The ground-state spin of Fe₉ as a ring of 9 with second-neighbour bonds

All 9 sites are Fe³⁺ (s = 5/2). H = Σ J Sᵢ·Sⱼ over 18 bonds (model values, cm⁻¹):
J = 20 on the path 1–2–…–9, 1–3, 1–8, 1–9, 2–4, 2–9, 3–5, 4–6, 5–7, 6–8, 7–9
Without diagonalizing, which total spin from 1/2 to 45/2 has the least energy E(S)? M is the total Sᶻ.

Bounds are rounded outwards (lower ones down, upper ones up). Differences and the percentage come from the printed bounds.

Lieb–Mattis fails on the loop 1–2–3–1, with its 3 antiferromagnetic bonds. A best collinear state turns 2, 3, 6, 7 down and frustrates 1–8, 1–9, 2–3, 4–5, 6–7, 8–9, for an energy −2250 + 2×750 = −750 and |M| = 5/2. Others tie with it at |M| = 15/2.

S(A) sums the spins on the sites A, and a ⊗ b → c gives the sizes of two spins and of their sum. In a coupled state Sᵢ acts as gᵢS(A) (projection theorem), with g = 1 at first. Joining A to B adds the energy K times the product S(A)·S(B), where K = Σ J gᵢgⱼ over the bonds between them:
  Align S(1,4,7) to 15/2: g = 1/3.
  Align S(2,5,8) to 15/2: g = 1/3.
  Align S(3,6,9) to 15/2: g = 1/3.
  S(1,4,7) with S(3,6,9), 15/2 ⊗ 15/2 → 8: product (72 − 63.75 − 63.75)/2 = −27.75, K = 6×20×(1/3)×(1/3) = 40/3, energy −370; g scales by 1/2 and 1/2.
  S(1,3,4,6,7,9) with S(2,5,8), 8 ⊗ 15/2 → 1/2: product (0.75 − 72 − 63.75)/2 = −67.5, K = 12×20×(1/6)×(1/3) = 40/3, energy −900.
So min E ≤ −370 − 900 = −1270, with S = 1/2. A matrix-product state certifies E(1/2) ≤ −1317.9. Any sector with a lower bound above that is out.

Split H − 145M into solvable pieces and their symmetry images, whose minima add up to a lower bound. M′ is a piece's own M:
  10 S₁·S₃ − 20M′ is least at 5/2 ⊗ 5/2 → 1: 10×(−7.75) − 20×1 = −97.5; likewise S₁·S₈, S₂·S₄, S₂·S₉, S₃·S₅, S₄·S₆, S₅·S₇, S₆·S₈ and S₇·S₉
  5 S(1,2,3)² − 35M′ is least at spin 5/2: 5×8.75 − 35×(5/2) = −43.75 [9 images]
Bonds in several pieces get their full J: 2×10 = 20 on 1–2, 1–3 (and bonds equivalent by symmetry). The pieces' fields total 3×35 + 2×20 = 145 on every site. Subtract the squares' s(s+1) terms, 1181.25. The sum is −9×97.5 − 9×43.75 − 1181.25 = −2452.5, so at M = S, E(S) ≥ −2452.5 + 145S. That reaches −1317.9 at S ≈ 7.82, and excludes S ≥ 17/2.

A moment bound minimizes ⟨H⟩ requiring only ⟨O†O⟩ ≥ 0 for spin polynomials O of a given degree (at degree 3, scalars and vectors on connected sites), and that S² acts as S(S+1) in the moments used. Optimality adds two facts about a sector's lowest state: ⟨[H, Sᵢ·Sⱼ×Sₖ]⟩ = 0, and ⟨[O, [H, O]]⟩ ≥ 0 for O = Σ c Sᵢ·Sⱼ. Certified bounds on E(S) (costs are for S = 1/2), with a dash where one wasn't run:
S | multiplets | degree 1 (4 moments, <0.1 s) ≥ | degree 2 (54, <0.1 s) ≥ | + optimality (54, 0.1 s) ≥ | + degree 3 (368, 0.6 s) ≥ | trial ≤
1/2 | 26,775 | −1570.1 | −1335.6 | −1333.5 | −1320.1 | −1317.9
3/2 | 50,904 | −1550.1 | −1316.0 | −1313.9 | −1300.8 | −1297.7
5/2 | 70,146 | −1516.7 | −1282.8 | – | – | –
7/2 | 83,000 | −1470.1 | −1236.2 | – | – | –
9/2 | 88,900 | −1410.1 | −1176.1 | – | – | –
11/2 | 88,200 | −1336.7 | −1102.2 | – | – | –
13/2 | 82,005 | −1250.1 | – | – | – | –
15/2 | 71,904 | −1150.1 | – | – | – | –
The spins not listed are already excluded.

Degree 1 removes S = 13/2 and 15/2; degree 2 removes S = 3/2 to 11/2. E(1/2) is enclosed to 2.2 cm⁻¹ (0.17% of 1317.9). So the ground state has S = 1/2, and not the collinear 5/2 or 15/2. The lowest level of another spin lies between −1300.8 + 1317.9 = 17.1 and −1297.7 + 1320.1 = 22.4 cm⁻¹ higher.

Uncertified, symmetrized ⟨Sᵢ·Sⱼ⟩ at S = 1/2 in the last relaxation (trial state in brackets), for one bond of each symmetry class: −3.50 (−3.51) on 1–2, −3.84 (−3.81) on 1–3.